Weighted cluster bounds for the extended Hubbard model of polyacene

An infinite chain of C4H2 units is modelled by one π orbital on each of the sites A, B, C, D (carbon). Each cell's bonds, with the far end's cell offset in brackets, are of two types:
  α: A–B, C–D, B–A(1), D–C(1), with t = 2.4
  β: A–C, with t = 2.2
Coordination numbers are 3 for A and C, and 2 for B and D.

  H = Σ_bonds [−t T_ij + V q_i q_j] + Σ_sites (U/2) q_i²,

with T_ij = Σ_σ (c†_iσ c_jσ + h.c.) and q_i = n_i − 1. Here V = 2 and U = 6. Energies are in eV. There are n = 5/4 electrons per site, or 5 per cell (the neutral chain has 4 per cell, so it is doped), and e is the ground-state energy per site. How well do clusters of 2 to 8 sites bound e from below?

Bounds are rounded outwards (lower ones down, upper ones up), and levels are rounded down unless marked “about”. Unless stated otherwise, gaps and percentages come from the printed numbers.

Single bonds. Sharing each site's terms equally among its bonds writes H − μ Σ q_i, with μ = 8.5, as a sum of two-site operators h.
  α, 4 per cell (1 = A, 2 = B): h = −2.4 T_12 + 2 q_1 q_2 + q_1² + 1.5 q_2² − (17/6) q_1 − 4.25 q_2. Its covalent and two ionic singlets form [[0, −2.4√2, −2.4√2], [−2.4√2, 23/12, 0], [−2.4√2, 0, −11/12]]. With N = 0 to 4 electrons the lowest levels are 139/12, 2.2074, −4.7418, −4.7351 and −31/12.
  β, 1 per cell (1 = A, 2 = C): h = −2.2 T_12 + 2 q_1 q_2 + (q_1² + q_2²) − (17/6)(q_1 + q_2). Its covalent and even ionic singlets form [[0, −4.4], [−4.4, 0]]. The levels are 29/3, 49/30, −4.4, −121/30 and −5/3.
A cell has ⟨Σ q_i⟩ = 1, so e ≥ [4 × (−4.7418) − 4.4 + 8.5]/4 = −3.7168.

Upper bounds come from trial states. Uncorrelated sites, filled at random so as to minimize just the on-site terms, have energy 0.90625. A Hartree–Fock state in a doubled cell (local spins up to 0.08, hardly any net spin) gives e ≤ −1.6813. Matrix-product states of bond dimension 16, 40 and 100 give e ≤ −1.6934, −1.7722 and −1.7952. A gap is the distance from a lower bound to −1.7952, relative to the energy 0.90625 + 1.7952 ≈ 2.7015 gained over the uncorrelated sites.

Anderson's clusters. Averaging a ground state over the lattice's symmetries keeps its energy and gives equivalent terms equal means. The equivalent sites are A ~ C and B ~ D. So if a cluster operator h has the same total coefficient, for each type of term, as one cell of H − μ Σ q_i, then 4e − μ = ⟨h⟩, which is at least the lowest level λ of h over all sectors of particle number and Sᶻ. Each bound has its own best μ, and a cluster's means refer to a mixture of the lowest states of h with the right density. The table gives the lower bound on e when each total is shared equally, and when the shares are optimized. Sites are named by position, so B1 is site B of cell 1.
row | sites | shape | bonds | largest sector | equal weights | optimized | gap | seconds
(a) | A0 B0 C0 | path | 1α 1β | 9 | −4.1884 | −3.2330 | 53% | <0.1
(b) | A0 B0 C0 D0 | path | 2α 1β | 36 | −3.0119 | −3.0119 | 45% | <0.1
(c) | B0 A1 B1 C1 | star | 2α 1β | 36 | −2.7779 | −2.4366 | 24% | <0.1
(d) | A0 B0 C0 D0 A1 | path | 3α 1β | 100 | −2.8755 | −2.5969 | 30% | 0.2
(e) | A0 B0 A1 B1 C1 | tree | 3α 1β | 100 | −2.7733 | −2.1764 | 14% | 0.2
(f) | A0 B0 C0 D0 A1 C1 | 6-ring | 4α 2β | 400 | −2.2974 | −2.2974 | 19% | 0.1
(g) | A0 B0 A1 B1 C1 A2 | tree | 4α 1β | 400 | −2.5221 | −2.1252 | 12% | 0.4
(h) | A0 B0 C0 D0 A1 B1 C1 | 6-ring, one dangling site | 5α 2β | 1225 | −2.3758 | −2.1207 | 12% | 1
(i) | A0 B0 D0 A1 B1 C1 D1 | tree | 5α 1β | 1225 | −2.4306 | −2.1330 | 13% | 1
(j) | A0 B0 C0 D0 A1 B1 C1 D1 | 6-ring, two dangling sites | 6α 2β | 4900 | −2.3347 | −2.0866 | 11% | 7
With equal weights (d), (h), (i) and (j) each lose to some smaller cluster. Optimized, (e) with 5 sites beats every equal-weight row. At equal size, optimized (g) beats (f) despite having fewer bonds.

Number the sites as listed, from 1. Row (a) has bonds α 12, β 13. Its optimized weights, at μ = 6.14, round to
  h = −9.6 T_12 − 2.2 T_13 + 5.46 q_1² + 0.54 q_3² + 6 q_2² + 8 q_1 q_2 + 2 q_1 q_3 − 12.55 q_1 + 0.27 q_3 − 12.28 q_2.
With 0, 1, 2, … electrons the lowest levels are about 46.56, 9.70, −17.59, −19.073, −19.071, −14.77, −2.56. The proved minimum gives e ≥ [−19.0735 + 6.14]/4 ≥ −3.2334. A separate certificate, not shown, has less rounded coefficients, and its own minimum over all particle numbers gives −3.2330.

Row (c) has bonds α 12 23, β 24. Its optimized weights, at μ = 2.1, round to
  h = −9.6(T_12 + T_23)/2 − 2.2 T_24 + 5.84 q_2² + 0.16 q_4² + 6(q_1² + q_3²)/2 + 8(q_1 q_2 + q_2 q_3)/2 + 2 q_2 q_4 − 4.19 q_2 − 0.01 q_4 − 4.2(q_1 + q_3)/2.
The levels are about 30.40, 6.93, −8.43, −11.53, −11.848, −11.847, −11.842, −2.51, 13.60. The proved minimum gives e ≥ [−11.8481 + 2.1]/4 ≥ −2.4371. A separate certificate with less rounded coefficients gives −2.4366.

Row (e) has bonds α 12 23 34, β 35. Its optimized weights, at μ = 4.26, round to
  h = −2.22 T_12 − 4.76 T_23 − 2.62 T_34 − 2.2 T_35 + 0.23 q_1² + 5.49 q_3² + 0.28 q_5² + 4.75 q_2² + 1.25 q_4² + 0.87 q_1 q_2 + 3.97 q_2 q_3 + 3.16 q_3 q_4 + 2 q_3 q_5 − 1.47 q_1 − 6.71 q_3 − 0.34 q_5 − 7.12 q_2 − 1.4 q_4.
The levels are about 39.04, 14.25, −3.52, −8.93, −12.45, −12.972, −12.967, −12.961, −12.61, −6.78, 4.96. The proved minimum gives e ≥ [−12.9720 + 4.26]/4 = −2.1780. A separate certificate with less rounded coefficients gives −2.1764.

Row (g) has bonds α 12 23 34 46, β 35. In its certificate, at μ = 4.32, h is the sum over rows of the coefficient times the average of the operators.
operators | equal share | mean at equal shares (uncertified) | optimized coefficient, rounded
T_ij on α bonds, total −9.6:
  T_12, T_46 | 1/2 | 1.36 | −2.45
  T_23, T_34 | 1/2 | 0.92 | −7.15
q_i² on A and C, total 6:
  q_1², q_6² | 1/2 | 0.38 | 0.45
  q_3² | 1/4 | 0.52 | 5.41
  q_5² | 1/4 | 0.60 | 0.14
q_i q_j on α bonds, total 8:
  q_1 q_2, q_4 q_6 | 1/2 | −0.21 | 1.44
  q_2 q_3, q_3 q_4 | 1/2 | −0.21 | 6.56
q_i on A and C, total −8.64:
  q_1, q_6 | 1/2 | 0.06 | −1.85
  q_3 | 1/4 | −0.16 | −6.45
  q_5 | 1/4 | 0.54 | −0.34
The terms that leave no choice add −2.2 T_35 + 6(q_2² + q_4²)/2 + 2 q_3 q_5 − 8.64(q_2 + q_4)/2.
The levels are about 39.28, 16.40, 0.91, −5.75, −9.85, −11.45, −12.826, −12.820, −12.820, −12.60, −12.05, −6.40, 4.72. The proved minimum gives e ≥ [−12.8259 + 4.32]/4 ≥ −2.1265. A separate certificate with less rounded coefficients gives −2.1252. Equal weights let ⟨q_5⟩ exceed ⟨q_3⟩ by 0.70, and the optimum brings both to about 0.14.

Reweighting (g) gains 0.3969, or 55% of its gap at equal weights. By the unrounded bounds of separate runs, reweighting only q_i gives 33% of that gain, only T_ij gives 31%, only q_i² gives 11% and only q_i q_j gives under 1%. Reweighting all but q_i gives 55%, all but T_ij gives 73%, all but q_i² gives 74% and all but q_i q_j gives 97%.

The gap 0.3300 of (g) splits among the terms of H by the difference of their uncertified means:
term | coefficient per site | mean in the bound | in the best trial state | part of the gap
T_ij on α bonds | −2.4 | 1.09974 | 0.98730 | 0.2699
T_ij on β bonds | −0.55 | 1.06202 | 1.03529 | 0.0147
q_i² on A and C | 1.5 | 0.44490 | 0.43870 | −0.0093
q_i² on B and D | 1.5 | 0.49174 | 0.50768 | 0.0239
q_i q_j on α bonds | 2 | −0.11657 | −0.10224 | 0.0287
q_i q_j on β bonds | 0.5 | −0.14690 | −0.14272 | 0.0021

Result: −2.0866 ≤ e ≤ −1.7952 eV, a gap of 11%. The lower bound comes from row (j), by a separate certificate that is not shown. The best mean-field energy found, −1.6813, is too high by 0.1139 to 0.4053.